Is there a gap in a qutrit chain with the moves 01 ↔ 10 and 21 ↔ 22?

Each site of an infinite chain has the states |0⟩, |1⟩, |2⟩, and H = Σhᵢ, where hᵢ acts on 2 consecutive sites as 3P₁ + 3P₂ + P₃, with orthogonal projectors on
P₁: |01⟩ − 2|10⟩
P₂: |21⟩ − 2|22⟩
P₃: the span of |02⟩, |12⟩
Bound Δ, the infimum of the positive spectrum over all finite defects and domain walls between zero-energy states.

All bounds are rounded outwards (lower ones down, upper ones up). The percentage after “at least” comes from the printed bounds, and is rounded down.

The moves conserve the count N(1) + N(2). Up to period 3, the repeating patterns on which no term acts are 0 and 1.

Upper bounds. H maps a finite defect in such patterns only to other shapes and positions of it, and any positive level among these is at least Δ (z is the Bloch phase per step, tried at ±1). A search of hundreds of defects for low levels gave these examples:
- …000 201202 000…, …000 210202 000… and …000 220202 000… form a closed class, which stays in place. On it 5H = [[18,−6,0], [−6,30,−6], [0,−6,27]]. Here the lowest level is 3.
- …000 2012 000…, …000 2102 000… and …000 2202 000… form a closed class, which stays in place. On it 5H = [[13,−6,0], [−6,25,−6], [0,−6,22]]. Here the lowest level is 2.
- …000 1 000… only hops, in steps of 1. On it 5H = 15 − 6z − 6z⁻¹. At z = 1 this is 3/5.

On 3 sites, h₁+h₂ splits the strings on which it acts into connected classes:
001 010 100 (and 2 more with this spectrum): [[3,−6,0], [−6,15,−6], [0,−6,12]]/5, eigenvalues 0, 9/5, 21/5
002 (and 4 more with this spectrum): 1
012 102 (and 2 more with this spectrum): [[8,−6], [−6,17]]/5, eigenvalues 1, 4
211 212 221 222: [[3,0,−6,0], [0,8,0,−6], [−6,0,15,−6], [0,−6,−6,24]]/5, characteristic polynomial 125x⁴ − 1250x³ + 3525x² − 2700x + 108, eigenvalues 0.0423, 1.16, 3.06, 5.73

Lower bounds. Let εₘ be the least nonzero level of m consecutive terms with open ends. Terms more than 1 apart commute, so their products are ≥ 0, and ‖h‖ ≤ 3. Squaring the block and adding its translates, as Knabe did, then gives Δ ≥ (mεₘ − 3)/(m − 1), which no length below makes positive. A semidefinite program also finds a γ for which H² − γH splits into positive m-term pieces and positive distant products, so Δ ≥ γ.
m | largest matrix | εₘ ≥ | in the class of | unknowns in the program | γ | seconds
2 | 4 | 0.0423 | 211 | 4 | fails (≈ −2.5) | 0.03
3 | 8 | 0.00244 | 2011 | 33 | 0.599999 | 0.2
4 | 16 | 0.000150 | 20011 | – | not run | 0.04
5 | 32 | 0.000009 | 200011 | – | not run | 0.1
6 | 64 | 0.0000005 | 2000011 | – | not run | 0.2
7 | 128 | 0.00000003 | 20000011 | – | not run | 0.8

A short certificate, checked exactly, is M = (5/21){h₁,h₂} + (16/21){h₂,h₃} + {h₁,h₃} + ΣᵢΣ_P aᵢ(P) g(P) Pᵢ ≥ 0, where h = Σg(P) P:
projector | g | a₁, a₂, a₃ | g − Σa
P₁ | 3 | 2/7, 6/5, 32/35 | 3/5
P₂ | 3 | 4/3, 3/2, −13/30 | 3/5
P₃ | 1 | 1/5, 1/5, 0 | 3/5
The anticommutators have total weight 1 at each distance up to 2, as in H², and farther terms commute and have products ≥ 0. So the translates of M add up to at most H² − (3/5)H, and Δ ≥ 3/5. On the tightest classes of connected states on which a term acts, M is
0001 0010 0100 1000 (and 1 more with this spectrum): [[96,−288,192,0], [−288,894,−666,60], [192,−666,654,−180], [0,60,−180,120]]/175, characteristic polynomial x²(1225x² − 12348x + 13248), eigenvalues 0 (×2), 1.22, 8.86
0002 (and 2 more with this spectrum): 0
0011 0101 0110 1001 1010 1100: [[126,−378,192,60,0,0], [−378,1260,−828,−432,504,0], [192,−828,918,504,−1098,60], [60,−432,504,720,−1296,192], [0,504,−1098,−1296,3150,−756], [0,0,60,192,−756,504]]/175, characteristic polynomial x²(1225x² − 12348x + 13248)(125x² − 3510x + 6804), eigenvalues 0 (×2), 1.22, 2.09, 8.86, 26.0
0012 0102 1002 (and 1 more with this spectrum): [[286,−602,60], [−602,1504,−600], [60,−600,960]]/175, characteristic polynomial x(875x² − 13750x + 40644), eigenvalues 0, 3.95, 11.8
2001 2010 2100 2200: [[96,−288,192,0], [−288,894,−666,60], [192,−666,764,−400], [0,60,−400,560]]/175, eigenvalues 0, 0.148, 3.56, 9.51
2011 2101 2110 2120 2201 2210 2220: eigenvalues 0.000479, 0.185, 0.689, 3.55, …
2012 2102 2202: [[286,−602,60], [−602,1614,−820], [60,−820,1400]]/175, characteristic polynomial x(175x² − 3300x + 11904), eigenvalues 0, 4.86, 14.0
2111 2112 2121 2122 2211 2212 2221 2222: eigenvalues 0.00277, 0.0442, 0.539, 3.77, …

The certificate meets the last defect's level, so Δ = 3/5 exactly. The level ε₇ ≤ 0.00000004, with 39, 58, 3, <1, ≈0, ≈0, ≈0% of its energy on successive terms, lies at least 99% below Δ: the ends put it inside the bulk gap.